Do 5pσ and 6fσ cross in BLi⁷⁺?

An electron in ℝ³ has H = −½Δ − 5/r_A − 3/r_B in atomic units, with A and B fixed R apart. In ξ = (r_A+r_B)/R and η = (r_B−r_A)/R, the level 5pσ has axial angular momentum m = 0, 3 nodes in ξ and one node in η, and 6fσ has m = 0, 2 nodes in ξ and 3 nodes in η (the names are those of the united atom). Are their energies E(R) ever equal?

Bounds are rounded outwards (lower ones down, upper ones up). The column "apart by at least" and the percentage come from the printed bounds.

5pσ starts from charge 8's 5p as −32/25 − (128/125)R². 4sσ and 5pσ never cross, so at large R they end at −25/32 (n = 4 on A) and −1/2 (n = 5 on A), 5pσ with parabolic numbers n₁ = 3, n₂ = 1. There it is about −1/2 − 3/R + 9/R².
6fσ starts from charge 8's 6f as −8/9 − 0.02822R². 3sσ, 4pσ, 5dσ and 6fσ never cross, so at large R they end at −25/18 (n = 3 on A), −25/32 (n = 4 on A), −1/2 (n = 3 on B) and −1/2 (n = 5 on A) (in a tie B's state is lower, as it feels the larger neighbour), 6fσ with parabolic numbers n₁ = 2, n₂ = 2. There it is about −1/2 − 3/R.
These series put 5pσ lower at small R and 6fσ lower at large R.

With E = −2p²/R², 2r_Ar_B(H−E) is the sum of X = −∂(ξ²−1)∂ + p²(ξ²−1) − 8Rξ on ξ > 1 and Y = −∂(1−η²)∂ + p²(1−η²) − 2Rη on |η| < 1. 5pσ pairs X's fourth eigenvalue α with Y's second β, and 6fσ the third with the fourth. As α + β grows with p and vanishes at the level, a level is above a trial energy exactly when its α + β > 0 there. On Laguerre and Legendre series, X and Y are diagonal plus a sum of squares. Dropping the squares beyond a cut gives exact floors under α and β, and zeroing the coefficients beyond it gives ceilings.
At R = 2 and p = 1.47, 5pσ has α ≤ −4.9 and β ≤ 4.0, so α + β ≤ −0.9; 6fσ has α ≥ −12.8 and β ≥ 13.2, so α + β ≥ 0.4. So 5pσ < −2(1.47/2)² < 6fσ.
At R = 3 and p = 2.15, 5pσ has α ≥ −5.3 and β ≥ 5.8, so α + β ≥ 0.5; 6fσ has α ≤ −15.8 and β ≤ 14.7, so α + β ≤ −1.1. So 6fσ < −2(2.15/3)² < 5pσ.
Hence they cross between 2 and 3. At 3, cuts at N Laguerre and L Legendre terms give:
N | L | 6fσ | 5pσ | apart by at least | time
5 | 5 | [−1.135, −1.068] | [−1.014, −1.006] | 0.054 | 6 ms
5 | 7 | [−1.0792, −1.0780] | [−1.0089, −1.0067] | 0.0691 | 5 ms

Bisecting [2, 3], with cuts that enclose each level to 1/30 of their difference before rounding:
R | 5pσ | 6fσ | lower | N, L (each the larger of the two levels')
2.5 | [−1.062, −1.061] | [−1.078, −1.077] | 6fσ | 6, 8
2.2 | [−1.099, −1.098] | [−1.066, −1.065] | 5pσ | 6, 7
2.4 | [−1.0734, −1.0733] | [−1.0747, −1.0746] | 6fσ | 6, 8
2.3 | [−1.086, −1.085] | [−1.071, −1.070] | 5pσ | 6, 7
2.35 | [−1.0795, −1.0793] | [−1.0729, −1.0728] | 5pσ | 6, 8
2.38 | [−1.0758, −1.0757] | [−1.0740, −1.0739] | 5pσ | 6, 8
2.39 | [−1.07452, −1.07451] | [−1.07432, −1.07430] | 5pσ | 7, 9
2.395 | [−1.07392, −1.07391] | [−1.07449, −1.07447] | 6fσ | 7, 8
A crossing lies in [2.39, 2.395], a range of 0.21%. The product RE falls as R grows, by the virial theorem, so the energy there is between 2.395×(−1.074)/2.39 ≥ −1.0763 and 2.39×(−1.0745)/2.395 ≤ −1.0722, using long cuts for 5pσ's floor at 2.395 and its ceiling at 2.39.

There, uncertified, 5pσ has kinetic energy 0.787, ⟨ξ⟩ = 2.58 and ⟨η⟩ = −0.13 in its eigenfunctions of X and Y, and 6fσ has 1.156, 2.23 and −0.10, so the slopes differ by 0.369/2.39 ≈ 0.15. Both have m = 0, yet the non-crossing rule fails, because α is a further conserved quantity: about −4.69 for 5pσ and −13.8 for 6fσ.

Since RE falls, on a stretch [x, y] the difference 5pσ − 6fσ is at least (y × 5pσ's floor at y − x × 6fσ's ceiling at x)/y:
on [5.09, 6], (5.09×0.99 − 6×0.83)/6 ≥ 0.00985;
on [4.38, 5.09], (4.38×1.03 − 5.09×0.87)/5.09 ≥ 0.0163;
on [3.85, 4.38], (3.85×1.05 − 4.38×0.91)/4.38 ≥ 0.0129;
on [3.46, 3.85], (3.46×1.06 − 3.85×0.94)/3.85 ≥ 0.0126;
on [3.18, 3.46], (3.18×1.074 − 3.46×0.968)/3.46 ≥ 0.0190;
on [3, 3.18], (3×1.078 − 3.18×0.992)/3.18 ≥ 0.0249.
That excludes a crossing from 3 to 6.